Weighted cluster bounds for the ionic t–V model on the frustrated diamond chain at n = 1/2

Spinless fermions move on an infinite one-dimensional lattice with sites A, B and C in each cell. Each cell's bonds, with the far end's cell offset in brackets, are of two types:
  α (sides): A–B, A–C, B–A(1), C–A(1), with t = 1, V = 4
  β (short diagonals): B–C, with t = 0.5, V = 2
Coordination numbers are 4 for A, and 3 for B and C.

  H = Σ_bonds [−t T_ij + V q_i q_j] + Σ_sites ε q_i,

with T_ij = c†_i c_j + h.c. and q_i = n_i − ½. Here ε = −2 on A; ε = 2 on B and C. There are n = 1/2 fermions per site, or 3/2 per cell, and e is the ground-state energy per site. How well do clusters of 2 to 14 sites bound e from below?

Bounds are rounded outwards (lower ones down, upper ones up), and levels are rounded down unless marked “about”. Unless stated otherwise, gaps and percentages come from the printed numbers.

Single bonds. Sharing each site's terms equally among its bonds writes H − μ Σ q_i, with μ = 6.5, as a sum of two-site operators h.
  α, 4 per cell (1 = A, 2 = B): h = −T_12 + 4 q_1 q_2 − 2.125 q_1 − 1.5 q_2. With N = 0 to 2 fermions the lowest levels are 2.8125, −1 − 0.0625√281 ≥ −2.0477 and −0.8125.
  β, 1 per cell (1 = B, 2 = C): h = −0.5 T_12 + 2 q_1 q_2 − 1.5(q_1 + q_2). The levels are 2, −1 and −1.
A cell has ⟨Σ q_i⟩ = 0, so e ≥ [4 × (−2.0477) − 1]/3 = −3.0636.

Upper bounds come from trial states. Uncorrelated sites, filled at random so as to minimize just the on-site terms, have energy −31/24. A Hartree–Fock state with about equal densities on equivalent sites gives e ≤ −1.55288. Matrix-product states of bond dimension 16 and 40 give e ≤ −1.55626 and −1.55636. A gap is the distance from a lower bound to −1.55636, relative to the energy −31/24 + 1.55636 ≈ 0.26469 gained over the uncorrelated sites.

Anderson's clusters. Averaging a ground state over the lattice's symmetries keeps its energy and gives equivalent terms equal means. The equivalent sites are B ~ C. So if a cluster operator h has the same total coefficient, for each type of term, as one cell of H − μ Σ q_i, then 3e = ⟨h⟩, which is at least the lowest level λ of h over all sectors of particle number. Each bound has its own best μ, and a cluster's means refer to a mixture of the lowest states of h with the right density. The table gives the lower bound on e when each total is shared equally, and when the shares are optimized. Sites are named by position, so B1 is site B of cell 1.
row | sites | shape | bonds | largest sector | equal weights | optimized | gap | seconds
(a) | A0 B0 C0 | triangle | 2α 1β | 3 | −1.85798 | −1.85798 | 114% | <0.1
(b) | A0 B0 C0 A1 | two triangles | 4α 1β | 6 | −1.67422 | −1.67422 | 45% | <0.1
(c) | A0 B0 C0 A1 B1 | two triangles, one dangling site | 5α 1β | 10 | −1.72115 | −1.60612 | 19% | <0.1
(d) | A0 B0 C0 A1 B1 C1 | three triangles | 6α 2β | 20 | −1.78395 | −1.59308 | 14% | <0.1
(e) | A0 B0 C0 A1 B1 C1 A2 | four triangles | 8α 2β | 35 | −1.60213 | −1.58445 | 11% | 0.1
(f) | A0 B0 C0 A1 B1 C1 A2 B2 | four triangles, one dangling site | 9α 2β | 70 | −1.66373 | −1.58117 | 9.4% | 0.5
(g) | A0 B0 C0 A1 B1 C1 A2 B2 C2 | five triangles | 10α 3β | 126 | −1.70281 | −1.56440 | 3.0% | 0.4
(h) | A0 B0 C0 A1 B1 C1 A2 B2 C2 A3 | six triangles | 12α 3β | 252 | −1.58571 | −1.56389 | 2.8% | 0.7
(i) | A0 B0 C0 A1 B1 C1 A2 B2 C2 A3 B3 C3 | seven triangles | 14α 4β | 924 | −1.65638 | −1.56388 | 2.8% | 2
(j) | A0 B0 C0 A1 B1 C1 A2 B2 C2 A3 B3 C3 A4 B4 | eight triangles, one dangling site | 17α 4β | 3432 | −1.61867 | −1.56304 | 2.5% | 8
With equal weights (c), (d), (f), (g), (i) and (j) each lose to some smaller cluster. Optimized, (e) with 7 sites beats every equal-weight row.

Number the sites as listed, from 1. Row (c) has bonds α 12 13 24 34 45, β 23. Its optimized weights, at μ = 4.96, round to
  h = −0.99(T_12 + T_13)/2 − 2.54(T_24 + T_34)/2 − 0.47 T_45 − 0.5 T_23 + 4.91(q_1 q_2 + q_1 q_3)/2 + 9.28(q_2 q_4 + q_3 q_4)/2 + 1.81 q_4 q_5 + 2 q_2 q_3 − 1.62 q_1 − 5.34 q_4 − 5.31(q_2 + q_3)/2 − 0.61 q_5.
With 0, 1, 2, … fermions the lowest levels are about 10.94, −0.78, −4.821, −4.817, −4.819, −1.94. The proved minimum gives e ≥ −4.82093/3 ≥ −1.60698. A separate certificate, not shown, has less rounded coefficients, and its own minimum over all particle numbers gives −1.60612.

Row (d) has bonds α 12 13 24 34 45 46, β 23 56. Its optimized weights, at μ = 5.02, round to
  h = −1.67(T_12 + T_13)/2 − 1.37(T_24 + T_34)/2 − 0.96(T_45 + T_46)/2 − 0.39 T_23 − 0.11 T_56 + 4.98(q_1 q_2 + q_1 q_3)/2 + 5.36(q_2 q_4 + q_3 q_4)/2 + 5.66(q_4 q_5 + q_4 q_6)/2 + 1.53 q_2 q_3 + 0.47 q_5 q_6 − 2.9 q_1 − 4.12 q_4 − 3.93(q_2 + q_3)/2 − 2.11(q_5 + q_6)/2.
The levels are about 11.03, 1.10, −4.66, −4.779, −4.777, −4.55, −2.03. The proved minimum gives e ≥ −4.77922/3 ≥ −1.59308.

Row (g) has bonds α 12 13 24 34 45 46 57 67 78 79, β 23 56 89. In its certificate, at μ = 4.919, h is the sum over rows of the coefficient times the average of the operators.
operators | equal share | mean at equal shares (uncertified) | optimized coefficient, rounded
T_ij on α bonds, total −4:
  T_12, T_13 | 1/5 | 0.28 | −0.073
  T_24, T_34 | 1/5 | 0.21 | −0.979
  T_45, T_46 | 1/5 | 0.14 | −1.06
  T_57, T_67 | 1/5 | 0.40 | −0.991
  T_78, T_79 | 1/5 | 0.21 | −0.897
T_ij on β bonds, total −0.5:
  T_23 | 1/3 | 0.08 | −0.102
  T_56 | 1/3 | 0.32 | −0.326
  T_89 | 1/3 | 0.35 | −0.072
q_i q_j on α bonds, total 16:
  q_1 q_2, q_1 q_3 | 1/5 | −0.23 | 0.464
  q_2 q_4, q_3 q_4 | 1/5 | −0.22 | 3.995
  q_4 q_5, q_4 q_6 | 1/5 | −0.17 | 4.025
  q_5 q_7, q_6 q_7 | 1/5 | −0.17 | 3.787
  q_7 q_8, q_7 q_9 | 1/5 | 0.02 | 3.729
q_i q_j on β bonds, total 2:
  q_2 q_3 | 1/3 | 0.21 | 0.351
  q_5 q_6 | 1/3 | 0.09 | 0.929
  q_8 q_9 | 1/3 | −0.07 | 0.72
q_i on A, total −6.919:
  q_1 | 1/3 | 0.46 | −0.092
  q_4 | 1/3 | 0.46 | −3.547
  q_7 | 1/3 | 0.34 | −3.28
q_i on B and C, total −5.838:
  q_2, q_3 | 1/3 | −0.46 | −1.887
  q_5, q_6 | 1/3 | −0.34 | −2.771
  q_8, q_9 | 1/3 | 0.17 | −1.18
The levels are about 10.88, 3.05, −4.08, −4.49, −4.693, −4.693, −4.665, −4.56, −3.66, −1.88. The proved minimum gives e ≥ −4.69325/3 ≥ −1.56442. A separate certificate with less rounded coefficients gives −1.56440. Equal weights let ⟨q_8⟩ exceed ⟨q_2⟩ by 0.63, and the optimum brings both to about −0.22.

Reweighting (g) gains 0.13841, or 95% of its gap at equal weights. By the unrounded bounds of separate runs, reweighting only q_i gives 93% of that gain, only q_i q_j gives 85% and only T_ij gives 18%. Reweighting all but q_i gives 93%, all but q_i q_j gives 98% and all but T_ij gives 97%.

The gap 0.00804 of (g) splits among the terms of H by the difference of their uncertified means:
term | coefficient per site | mean in the bound | in the best trial state | part of the gap
T_ij on α bonds | −4/3 | 0.19946 | 0.18887 | 0.01412
T_ij on β bonds | −1/6 | 0.55279 | 0.54951 | 0.00055
q_i q_j on α bonds | 16/3 | −0.11108 | −0.11171 | −0.00336
q_i q_j on β bonds | 2/3 | −0.02639 | −0.02476 | 0.00109
q_i on A | −2/3 | 0.44721 | 0.45049 | −0.00219
q_i on B and C | 4/3 | −0.22361 | −0.22524 | −0.00217

Result: −1.56304 ≤ e ≤ −1.55636, a gap of 2.5%. The lower bound comes from row (j), by a separate certificate that is not shown. The best mean-field energy found, −1.55288, is too high by 0.00348 to 0.01016.